Ising model on the checkerboard lattice, with J₁, J₂, J₂′, J₅, J₅′ and h

The infinite checkerboard lattice consists of the integer points (x, y) with x + y odd, with metric R² = x² + y². Only symmetries that also keep the grid of points with x and y both even count. Each site has a spin σ = ±1, and H = Σ J σᵢσⱼ − Σ h σᵢ, counting each pair once, with couplings labelled by symmetry class.

class | R² | example | pairs per site
1 | 2 | (1,0) to (0,1) | 2
2 | 4 | (−1,0) to (1,0) | 1
2′ | 4 | (0,1) to (2,1) | 1
5 | 16 | (−3,0) to (1,0) | 1
5′ | 16 | (0,1) to (4,1) | 1

Bound the ground-state energy per site, E₀, for (J₁, J₂, J₂′, J₅, J₅′, h) = (5, 1, 1, 1, 1, 1), (3, −1, 3, 2, 1, 16), (12, 4, 9, 11, −9, 1), (5, −3, 2, 1, 1, 14) and (12, 7, −11, 11, −13, 1).

With spatial averages M = ⟨σ⟩ and C = ⟨σᵢσⱼ⟩, the energy per site is E = 2J₁C₁ + J₂C₂ + J₂′C₂′ + J₅C₅ + J₅′C₅′ − hM. An inequality that holds in every state of a small cluster can be averaged over all the cluster's symmetry images. That makes it a linear constraint on these moments in any configuration, periodic or not. Below, a, b, c, … are the values on a cluster's sites, in order, and brackets give the classes of their pairs. Each step adds a constraint that the last optimum violates, and minimizes E again. The steps were picked from a wider search, with the final certificate known.

For (5, 1, 1, 1, 1, 1), E = −M + 10C₁ + C₂ + C₂′ + C₅ + C₅′. Term by term, E ≥ −15 at the moments (M, C₁, C₂, C₂′, C₅, C₅′) = (1, −1, −1, −1, −1, −1).
On the pair a (0,1), b (4,1) [in class 5′], L₁ = ⟨(1−a)(1−b)⟩ = 1 − 2M + C₅′ ≥ 0. It was −2 at the last optimum; now linear programming gives E ≥ −14 at (0, −1, −1, −1, −1, −1).
On the right triangle a (1,0), b (0,1), c (2,1) [ab, ac in class 1; bc in 2′], ⟨(a+b+c)²⟩ = 3 + 4C₁ + 2C₂′ ≥ 1, as the sum is odd, so L₂ = 1 + 2C₁ + C₂′ ≥ 0. It was −2; now E ≥ −12 at (0, −1, −1, 1, −1, −1).
On (−1,0), (1,0), (0,1) [ac, bc in 1; ab in 2], (a+b+c)² ≥ 1 gives L₃ = 1 + 2C₁ + C₂ ≥ 0. It was −2; now E ≥ −10 at (0, −1, 1, 1, −1, −1).
On (−1,0), (1,0), (3,0) [ab, bc in 2; ac in 5], (a−b+c)² ≥ 1 gives L₄ = 1 − 2C₂ + C₅ ≥ 0. It was −2; now E ≥ −8 at (0, −1, 1, 1, 1, −1).
On (−2,1), (0,1), (2,1) [ab, bc in 2′; ac in 5′], (a−b+c)² ≥ 1 gives L₅ = 1 − 2C₂′ + C₅′ ≥ 0. It was −2; now E ≥ −7 at (1, −1, 1, 1, 1, 1).
The certificate is E + 7 = (1/2)L₁ + 2L₂ + 3L₃ + L₄ + (1/2)L₅, in which no term is negative. From above, a search of periodic cells suggests σ = −1 only where 3x + y ≡ 1, 3 mod 8 (8-site cell). Per cell 12 of 16, 4 of 8, 4 of 8, 8 of 8 and 8 of 8 pairs are antiparallel, and the moments are (0, −1/2, 0, 0, −1, −1), so E₀ = −7.
Relative to the ordering energy (a uniformly random configuration’s energy minus this one’s), 7, the gap went 114%, 100%, 71%, 43%, 14%, 0, and dropping one constraint reopens it to 14% (L₁), 43% (L₂), 57% (L₃), 29% (L₄) or 14% (L₅). The simpler choice of σ = −1 only where x ≡ 1 mod 2 (2-site cell) has moments (0, −1, 1, 1, 1, 1), so the certificate's nonzero term is L₁ = 2, and it lies (1/2)·2 = 1 above the lower bound.

For (3, −1, 3, 2, 1, 16), E = −16M + 6C₁ − C₂ + 3C₂′ + 2C₅ + C₅′. With L₁ to L₅, E ≥ −20 at (1, −1/2, 0, 0, −1, 1).
On (1,0), (0,1) [in class 1], L₆ = ⟨(1−a)(1−b)⟩ = 1 − 2M + C₁ ≥ 0. It was −3/2; now E ≥ −14 at (1, 1, 0, −1, −1, 1).
On (−3,0), (1,0) [in class 5], L₇ = ⟨(1−a)(1−b)⟩ = 1 − 2M + C₅ ≥ 0. It was −2; now E ≥ −23/2 at (1/2, 0, 1/2, −1, 0, 0).
On (0,1), (2,1) [in class 2′], L₈ = ⟨(1−a)(1−b)⟩ = 1 − 2M + C₂′ ≥ 0. It was −1; now E ≥ −29/3 at (1/3, −1/3, 1/3, −1/3, −1/3, −1/3).
On the square a (1,0), b (0,1), c (2,1), d (1,2) [ab, ac, bd, cd in 1; ad, bc in 2′], ⟨(a+b+c+d−1)²⟩ = 5 − 8M + 8C₁ + 4C₂′ ≥ 1, so L₉ = 1 − 2M + 2C₁ + C₂′ ≥ 0. It was −2/3; now E ≥ −17/2 at (1/2, 0, 1/2, 0, 0, 0).
The certificate is E + 17/2 = L₁ + (1/2)L₄ + (5/2)L₆ + (3/2)L₇ + (5/4)L₈ + (7/4)L₉. Take σ = −1 only at (0,−1), (3,0), (0,1), (1,4), with periods (4,4), (4,−4) (16-site 2√2×2√2 cell). Per cell 16 of 32, 4 of 16, 8 of 16, 8 of 16 and 8 of 16 pairs are antiparallel, which matches the optimum, so E₀ = −17/2.
Relative to the ordering energy, 17/2, the gap went 135%, 65%, 35%, 14%, 0, and dropping one constraint reopens it to 12% (L₁), 5.9% (L₄), 29% (L₆), 18% (L₇), 29% (L₈) or 14% (L₉). For general couplings the multipliers are J₅′ on L₁, −J₂/2 on L₄, (h − J₂ − 2J₂′ − 2J₅ − 2J₅′)/2 on L₆, (J₂ + 2J₅)/2 on L₇, (2J₂′ + h − 4J₁ − J₂ − 2J₅ − 2J₅′)/4 on L₈ and (4J₁ + J₂ + 2J₂′ + 2J₅ + 2J₅′ − h)/4 on L₉. Varying J₅ alone, the proof holds for 1/2 ≤ J₅ ≤ 9/2. Above 9/2 the structure is beaten by σ = −1 only where 3x + y ≡ 1, 3 mod 8 (8-site cell), with moments (0, −1/2, 0, 0, −1, −1).

For (12, 4, 9, 11, −9, 1), E = −M + 24C₁ + 4C₂ + 9C₂′ + 11C₅ − 9C₅′. With L₁ to L₉, E ≥ −33 at (0, 0, −1, −1, −1, 1).
On the sites of L₄, (a+b+c)² ≥ 1 gives L₁₀ = 1 + 2C₂ + C₅ ≥ 0. It was −2; now E ≥ −32 at (0, −1/2, 0, 0, −1, 1).
On the parallelogram a (0,1), b (4,1), c (3,0), d (−1,0) [bc, da in 1; cd in 5; ab in 5′], one of a = b, b ≠ c, c ≠ d, d ≠ a must fail. Their failure rates obey (1 − C₅′)/2 + 2(1 + C₁)/2 + (1 + C₅)/2 ≥ 1, or L₁₁ = 2 + 2C₁ + C₅ − C₅′ ≥ 0. It was −1; now E ≥ −29 at (0, 0, 0, −1, −1, 1).
The certificate is E + 29 = (17/2)L₂ + (1/2)L₉ + 2L₁₀ + 3L₁₁ + 6(1 + C₅) + 6(1 − C₅′). Take σ = −1 only at (3,−2), (5,−2), (0,−1), (4,−1), (−1,0), (1,0), (0,1), (4,1), (3,2), (5,2), (−2,3), (2,3), (−1,4), (1,4), (−2,5), (2,5), with periods (8,0), (0,8) (32-site 4×4 cell). Per cell 32 of 64, 16 of 32, 32 of 32, 32 of 32 and 0 of 32 pairs are antiparallel, which matches the optimum, so E₀ = −29.
Relative to the ordering energy, 29, the gap went 14%, 10%, 0, and dropping one constraint reopens it to 8.6% (L₂), 14% (L₁₀) or 10% (L₁₁). Dropping just L₉ costs nothing. As C₂′ = −1 + L₂ − L₁₁ + (1 + C₅) + (1 − C₅′), and C₂′ ≥ −1 always, any configuration within ε of E₀ has −1 ≤ C₂′ ≤ −1 + (1/6)ε.

For (5, −3, 2, 1, 1, 14), E = −14M + 10C₁ − 3C₂ + 2C₂′ + C₅ + C₅′. With L₁ to L₁₁, E ≥ −29/3 at (1/3, −1/3, 1, 1/3, 1, −1/3).
On a (1,0), b (3,0), c (0,1), d (4,1), e (1,2), add these lines, whose means follow the arrows:
  −(a + c + d + e) → −4M
  2bd + ac + ce → 4C₁
  −2ab → −2C₂
  ae → C₂′
  cd → C₅′
  de − ad → 0, in a further class 4, with R² = 10
Over 2⁵ states the least sum is −4, so L₁₂ = 4 − 4M + 4C₁ − 2C₂ + C₂′ + C₅′ ≥ 0. It was −2/3; now E ≥ −28/3 at (1/3, −1/3, 2/3, 1/3, 1/3, −1/3).
On a (0,−1), b (−1,0), c (1,0), d (−2,1), e (0,1), f (2,1), g (−1,2), k (1,2), add:
  a − (b + c + e) − 2(g + k) − 3(d + f) → −12M
  3(dg + fk) + bd + cf + eg + ek → 10C₁
  −ae − 2gk → −3C₂
  3df → 3C₅′
  bk + cg − (ad + af) → 0, in a further class 3, with R² = 8
  bf + cd − (ag + ak) → 0, in class 4
Over 2⁸ states the least sum is −10, so L₁₃ = 10 − 12M + 10C₁ − 3C₂ + 3C₅′ ≥ 0. It was −1/3; now E ≥ −37/4 at (3/8, −1/4, 3/4, 1/4, 1/2, −1/4).
On the sites of L₁₃, add:
  2a − 4(b + c) − 5(g + k) − 8(d + e + f) → −40M
  6(dg + fk) + 3(eg + ek) + 2(bd + be + ce + cf) → 26C₁
  −2ae − 4gk → −6C₂
  4(de + ef) → 8C₂′
  4df → 4C₅′
  2(bk + cg) − 2(ad + af) → 0, in class 3
  2(bf + cd) − 2(ag + ak) → 0, in class 4
Over 2⁸ states the least sum is −24, so L₁₄ = 12 − 20M + 13C₁ − 3C₂ + 4C₂′ + 2C₅′ ≥ 0. It was −1/2; now E ≥ −83/9 at (1/3, −1/3, 5/9, 1/3, 1/9, −1/3).
The certificate is E + 83/9 = (1/18)L₁ + L₄ + (53/18)L₆ + (16/9)L₉ + (5/18)L₁₃ + (1/18)L₁₄. Take σ = −1 only at (0,−3), (3,−2), (−2,−1), (0,−1), (3,0), (5,0), (−2,1), (0,1), (4,3), (−1,4), (1,4), (1,6), with periods (6,6), (6,−6) (36-site 3√2×3√2 cell). Per cell 48 of 72, 8 of 36, 12 of 36, 16 of 36 and 24 of 36 pairs are antiparallel, which matches the optimum, so E₀ = −83/9.
Relative to the ordering energy, 83/9, the gap went 4.8%, 1.2%, 0.30%, 0, and dropping one constraint reopens it to 14% (L₄), 14% (L₆), 6.5% (L₉), 0.69% (L₁₃) or 0.30% (L₁₄). Dropping just L₁ costs nothing. The simpler choice of σ = −1 only where x ≡ 1 mod 2 (2-site cell) has moments (0, −1, 1, 1, 1, 1), so the certificate's nonzero terms are L₁ = 2 and L₁₄ = 2, and it lies (1/18)·2 + (1/18)·2 = 2/9 above the lower bound.

For (12, 7, −11, 11, −13, 1), E = −M + 24C₁ + 7C₂ − 11C₂′ + 11C₅ − 13C₅′. With L₁ to L₁₄, E ≥ −115/3 at (1/3, −1/3, −1/3, 1, −1/3, 1).
On the square a (0,−1), b (−1,0), c (1,0), d (0,1) [ab, ac, bd, cd in 1; ad, bc in 2], ⟨(a+b+c+d−1)²⟩ = 5 − 8M + 8C₁ + 4C₂ ≥ 1, so L₁₅ = 1 − 2M + 2C₁ + C₂ ≥ 0. It was −2/3; now E ≥ −38 at (0, −1/3, −1/3, 1, −1/3, 1).
On (1,0), (0,1), (4,1) [ab in 1; ac in 4; bc in 5′], (a+b−c)² ≥ 1 gives 1 + C₁ − C₅′ − C₄ ≥ 0. On (1,−2), (0,1), (4,1) [ab in 4; bc in 5′; ac in a further class 6, with R² = 18], (a+b−c)² ≥ 1 gives 1 − C₅′ + C₄ − C₆ ≥ 0. On a (0,−3), b (−1,0), c (1,0), d (3,0), e (0,1) [be, ce in 1; bc, cd in 2; ab, ac, de in 4; ae, bd in 5; ad in 6], ⟨(a+b+c+d+e)²⟩ = 5 + 4C₁ + 4C₂ + 4C₅ + 6C₄ + 2C₆ ≥ 1, so 2 + 2C₁ + 2C₂ + 2C₅ + 3C₄ + C₆ ≥ 0. Adding these three with weights 4, 1 and 1 cancels C₄ and C₆ and leaves L₁₆ = 7 + 6C₁ + 2C₂ + 2C₅ − 5C₅′ ≥ 0. It was −4/3; now E ≥ −35 at (0, 0, 0, 1, −1, 1).
The certificate is E + 35 = 4L₅ + (1/2)L₇ + L₁₀ + (9/2)L₁₁ + (5/2)L₁₆ + 3(1 − C₂′). Take σ = −1 only at (−1,−2), (1,−2), (−2,−1), (0,−1), (2,−1), (4,−1), (−1,0), (1,0), (−2,1), (0,1), (2,1), (4,1), (−1,2), (1,2), (−1,4), (1,4), with periods (8,0), (0,8) (32-site 4×4 cell). Per cell 32 of 64, 16 of 32, 0 of 32, 32 of 32 and 0 of 32 pairs are antiparallel, which matches the optimum, so E₀ = −35.
Relative to the ordering energy, 35, the gap went 9.5%, 8.6%, 0, and dropping one constraint reopens it to 4.0% (L₅), 1.4% (L₇), 0.71% (L₁₀), 2.6% (L₁₁) or 8.6% (L₁₆). For general couplings the multipliers are (4J₁ + J₂ − 2J₅ + 2J₅′ + h)/2 on L₅, h/2 on L₇, (J₂ + 2J₅ − 2J₁ − h)/4 on L₁₀, (6J₅ − 2J₁ − 3J₂ − 3h)/4 on L₁₁, (2J₁ + J₂ − 2J₅ + h)/4 on L₁₆ and 2J₅ − 4J₁ − J₂ − J₂′ − 2J₅′ − h on (1 − C₂′). Varying J₂′ alone, the proof holds for J₂′ ≤ −8.

The searches whose results were kept took 0.7 s.